Hyperradial lower bounds for the N–N–B trimer, with and without a three-body force

Three point particles, N–N–B (N is a nucleon with a spin-averaged force and B is a meson), are at rest in the continuum with no orbital angular momentum, symmetric in the two N positions. They have ħ²/2m = 20.74 (N) and 3.7 (B), and the model potentials
v(N–N) = 145 exp(−(r/0.82)²) − 80.3 exp(−(r/1.6)²),
v(N–B) = −184 exp(−(r/0.5)²).
A three-body term W exp(−ρ²) depends on the hyperradius, ρ² = Σ(mᵢ/m₁)|rᵢ − R|², where R is the centre of mass. Energies are in MeV and lengths in fm. Bound the ground-state energy E for W = −10, 0 and 0.2.

Bounds are rounded outwards (lower ones down, upper ones up), with Hall–Post levels rounded down and the K = 0 averages up. Gaps come from the printed numbers.

Pairs. With its coefficients rounded (the levels use them unrounded), an exact identity for the kinetic energy reads 26.42 p₁₂² + 16.19 (p₁₃² + p₂₃²), with p₁₂ = (p₁ − p₂)/2 and p₁₃ = (p₁ − p₃)/2 − (2/11)p₂ and likewise (Hall–Post). The pairs' lowest levels then give E ≥ −2.854 + 2 × (−0.170) = −3.194 for W ≥ 0, and a negative W can be added at its full depth.

The hyperradial bound. At fixed ρ, let U(ρ) be the lowest level of 20.74(ℒ² + 15/4)/ρ² + Σv, where the hyperangular Laplacian ℒ² is K(K + 4) on harmonics of degree K. Replacing that operator by U can only lower H, so E is above the lowest level of −20.74 d²/dρ² + U plus the three-body term. Truncating the harmonics would overestimate U. Instead, the harmonics left out lend their excess kinetic energy to the pairs, a share γ to each. With P the projector on those kept, v becomes the Schur complement [P(v + γ)⁻¹P]⁻¹ − γ, which underestimates U. Any fixed K fails far out. There one cuts a cap around each pair's collisions, with Neumann edges, and solves that pair alone, which holds for all larger ρ too. Below, the average over shapes is an uncertified overestimate of U, and the rest are lower bounds; a dash leaves it to the caps.
ρ | K = 0 average | K ≤ 6 | K ≤ 14 | K ≤ 30 | K ≤ 80 | caps
0.7 | 30.43 | 28.09 | 28.09 | 28.09 | 28.09 | −308.5
1 | −0.25 | −5.27 | −5.25 | −5.25 | −5.25 | −230.6
1.4 | −7.68 | −13.58 | −13.24 | −13.24 | −13.24 | −146.1
1.8 | −6.67 | −12.67 | −11.06 | −11.06 | −11.06 | −92.81
2.4 | −2.87 | – | −6.06 | −6.01 | −6.01 | −57.50
3.3 | 0.06 | – | −2.80 | −2.46 | −2.46 | −29.85
5 | 0.96 | – | – | −0.95 | −0.94 | −12.13
7 | 0.79 | – | – | −0.81 | −0.58 | −5.70
11 | 0.44 | – | – | – | −0.41 | −2.23
21 | 0.15 | – | – | – | – | −0.74
60 | 0.03 | – | – | – | – | −0.34
The well's bottom is at least −13.32, near ρ = 1.4. Concavity in v carries the bounds between grid points, and the radial problem uses a fine step function below them, or below the 15/4 term plus Σ min v where that is higher.

Lower bounds on E, each with its gap to the best upper bound (under Results), relative to that bound's size. Except for Hall–Post, a time covers only that row's new bounds on U, without the radial problem:
method | W = −10 | W = 0 | W = 0.2 | time
Hall–Post | −13.194 (2496%) | −3.194 (637%) | −3.194 (639%) | 0.3 s
caps and min v | −167 (32755%) | −163 (37501%) | −163 (37605%) | 13 s
K ≤ 6 | −39.9 (7750%) | −39.7 (9058%) | −39.7 (9083%) | 3.7 s
K ≤ 14 | −10.7 (2005%) | −10.7 (2368%) | −10.7 (2375%) | 5.3 s
K ≤ 30 | −2.54 (400%) | −2.53 (484%) | −2.53 (485%) | 9.6 s
K ≤ 80 | −0.787 (55%) | −0.753 (74%) | −0.753 (74%) | 44 s
At W = 0 the hyperradial bound passes Hall–Post at K ≤ 30.

Temple's bound is not used, as no useful bound on the second level was proved. Upper bounds ⟨H⟩ come from sums of correlated Gaussians, each timed from an already tuned start:
W | Gaussians | ⟨H⟩ | time
−10 | 16 | −0.5010 | 0.4 s
−10 | 48 | −0.5083 | 2.9 s
0 | 16 | −0.4252 | 0.3 s
0 | 48 | −0.4335 | 1.9 s
0.2 | 16 | −0.4240 | 0.2 s
0.2 | 48 | −0.4323 | 2.3 s

Results. The deepest pair is in [−0.3144, −0.3143]. For W = −10, −0.787 ≤ E ≤ −0.5083 (the trial state's rms ρ is 9.09); no function of ρ alone was found to bind. For W = 0, −0.753 ≤ E ≤ −0.4335 (the trial state's rms ρ is 11.2); no function of ρ alone was found to bind. For W = 0.2, −0.753 ≤ E ≤ −0.4323 (the trial state's rms ρ is 11.2); no function of ρ alone was found to bind.